A moment hierarchy for spins 1 on a 19-site fragment of the face-centred cubic lattice

All 19 sites have spin s = 1. H = Σ J Sᵢ·Sⱼ over 48 bonds:
J = 1 on the path 8–9–…–12, 1–2, 1–4, 1–6, 2–3, 2–4, 2–5, 2–6, 2–7, 3–5, 3–7, 4–5, 4–6, 4–8, 4–9, 5–7, 5–8, 5–9, 6–7, 6–9, 6–10, 7–9, 7–10, 10–13, 10–14, 11–13, 11–14, 11–15, 11–16, 12–15, 12–16, 13–14, 13–15, 13–17, 13–18, 14–16, 14–18, 14–19, 15–16, 15–17, 15–18, 16–18, 16–19, 17–18, 18–19
It has 1.2×10⁹ states and 72 site symmetries. Enclose its ground-state energy E₀.

Bounds are rounded outwards (lower ones down, upper ones up). Gaps and percentages come from the printed bounds.

Luttinger–Tisza. As a matrix, J + diag(μ) ⪰ 0 for μ = 1 on {1,3,8,12,17,19} and 2 on {2,4,5,6,7,9,10,11,13,14,15,16,18}. Then H + ½Σ μSᵢ² is a sum of squares, and E₀ ≥ −½Σ μ s(s+1) = −½(6×1×2 + 13×2×2) ≥ −32.000. With s² instead, unentangled states have ⟨H⟩ ≥ −16.000.

Or split H into solvable pieces and their symmetry images, and add up the minima. S(A) sums the spins on the sites A:
  0.5 S(1,2,4,6)² ≥ 0 [6 images]
  0.5 S(6,7,9,10)² ≥ 0; likewise S(10,11,13,14)²
Subtract the squares' s(s+1) terms, 16×2 = 32. So E₀ ≥ −32.

From above, couple spins of sizes a and b to c (a ⊗ b → c), step by step. In a coupled state Sᵢ acts as gᵢS(A) (projection theorem), with g = 1 at first. Joining A to B adds the energy K times the product S(A)·S(B), where K = Σ J gᵢgⱼ over the bonds between them:
  Align S(1,8) to 2: g = 1/2.
  Align S(2,9) to 2: g = 1/2.
  Align S(3,10) to 2: g = 1/2.
  Align S(5,6) to 2: g = 1/2.
  Align S(13,16) to 2: g = 1/2.
  Align S(14,15) to 2: g = 1/2.
  Align S(17,19) to 2: g = 1/2.
  S(1,8) with S₄, 2 ⊗ 1 → 1: product (2 − 6 − 2)/2 = −3, K = 2×1×(1/2) = 1, energy −3; g scales by (6 − 3)/2 = 3/2 and −1/2.
  S(13,16) with S(14,15), 2 ⊗ 2 → 0: product (0 − 6 − 6)/2 = −6, K = 4×1×(1/2)×(1/2) = 1, energy −6.
  S(1,4,8) with S(17,19), 1 ⊗ 2 → 1: product (2 − 2 − 6)/2 = −3, K = 0, energy 0; g scales by (2 − 3)/2 = −1/2 and 3/2.
  S(2,9) with S(5,6), 2 ⊗ 2 → 0: product (0 − 6 − 6)/2 = −6, K = 4×1×(1/2)×(1/2) = 1, energy −6.
  S(3,10) with S₇, 2 ⊗ 1 → 1: product (2 − 6 − 2)/2 = −3, K = 2×1×(1/2) = 1, energy −3; g scales by (6 − 3)/2 = 3/2 and −1/2.
  S(1,4,8,17,19) with S₁₈, 1 ⊗ 1 → 0: product (0 − 2 − 2)/2 = −2, K = 2×1×(3/4) = 1.5, energy −3.
  S(3,7,10) with S₁₂, 1 ⊗ 1 → 2: product (6 − 2 − 2)/2 = 1, K = 0, energy 0; g scales by 1/2 and 1/2.
  S(3,7,10,12) with S₁₁, 2 ⊗ 1 → 1: product (2 − 6 − 2)/2 = −3, K = 1×(3/8) + 1×(1/2) = 0.875, energy −2.625.
So E₀ ≤ −3×3 − 2×6 − 2.625 = −23.625, with S = 1 carried by S(3,7,10,11,12).

Matrix-product states of spin 1 keeping 10, 30, 100 and 300 multiplets (18 s) certify E₀ ≤ −24.730, −24.962, −25.005 and −25.008. From below, minimize ⟨H⟩ over moments that obey ⟨O†O⟩ ≥ 0 for O in a growing span of operators, and two commutator conditions that any ground state meets. Quadratics are Sᵢ·Sⱼ, Sᵢ×Sⱼ and the symmetric traceless tensors SᵢᵃSⱼᵇ (also with i = j). Gaps are relative to the best trial energy, −25.008:
  the identity and the 19 spins, which is Luttinger–Tisza with the best μ (18 moments, <0.1 s): E₀ ≥ −32.000, gap 28%
  + quadratics on the 48 bonds (228 moments, 0.2 s): E₀ ≥ −27.109, gap 8.4%
  + quadratics on 99 pairs within distance 2 (498 moments, 0.5 s): E₀ ≥ −26.789, gap 7.1%
  + quadratics on all 171 pairs (642 moments, 1 s): E₀ ≥ −26.763, gap 7.0%
  + ⟨[H, Sᵢ·Sⱼ×Sₖ]⟩ = 0 (642 moments, 1 s): E₀ ≥ −26.716, gap 6.8%
  + ⟨[O†, [H, O]]⟩ ≥ 0 (642 moments, 4 s): E₀ ≥ −26.572, gap 6.3%
  + Sᵢ(Sⱼ·Sₖ) and Sᵢ·Sⱼ×Sₖ on connected sites (3821 moments, 32 s): E₀ ≥ −25.805, gap 3.2%
So −1.3582 ≤ E₀/19 ≤ −1.3162. Entanglement gains at least −16 + 25.008 = 9.008, and the enclosure's width, 0.797, is 8.8% of that.

The quadratics gain 5.237 in reaching −26.763. That bound falls to −27.839 (21% of the gain lost) without Sᵢ·Sⱼ, falls to −31.038 (82% of the gain lost) without Sᵢ×Sⱼ and falls to −26.779 (under 1% of the gain lost) without the tensors.

Uncertified mean ⟨Sᵢ·Sⱼ⟩ in the last relaxation (trial state in brackets), for 81 of the 171 pairs:
  distance 1: −0.662 (−0.619) on 12 pairs like 1–2, −0.821 (−0.607) on 6 pairs like 1–6, −0.416 (−0.431) on 6 pairs like 2–4, −0.362 (−0.450) on 12 pairs like 2–6, −0.483 (−0.494) on 6 pairs like 6–7, −0.532 (−0.497) on 6 pairs like 6–10
  distance 2: 0.028 (−0.176) on 6 pairs like 1–3
  distance 3: −0.037 (0.037) on 18 pairs like 1–11
  distance 4: −0.142 (0.033) on 9 pairs like 1–12
The pieces' gap of 28% arises as the trial state's unrounded correlations give 0.5 S(1,2,4,6)² ≈ 0.82 against 0 and 0.5 S(6,7,9,10)² ≈ 1.0 against 0.

With ⟨H⟩ at most the trial energy, quadratics and commutators certify that in any ground state ⟨Sᵢ·Sⱼ⟩, averaged over the 6 pairs like 2–4, is in [−0.891, 0.587], which leaves its sign open. Likewise S(S+1) ≤ 21.2, so the total spin is at most 4.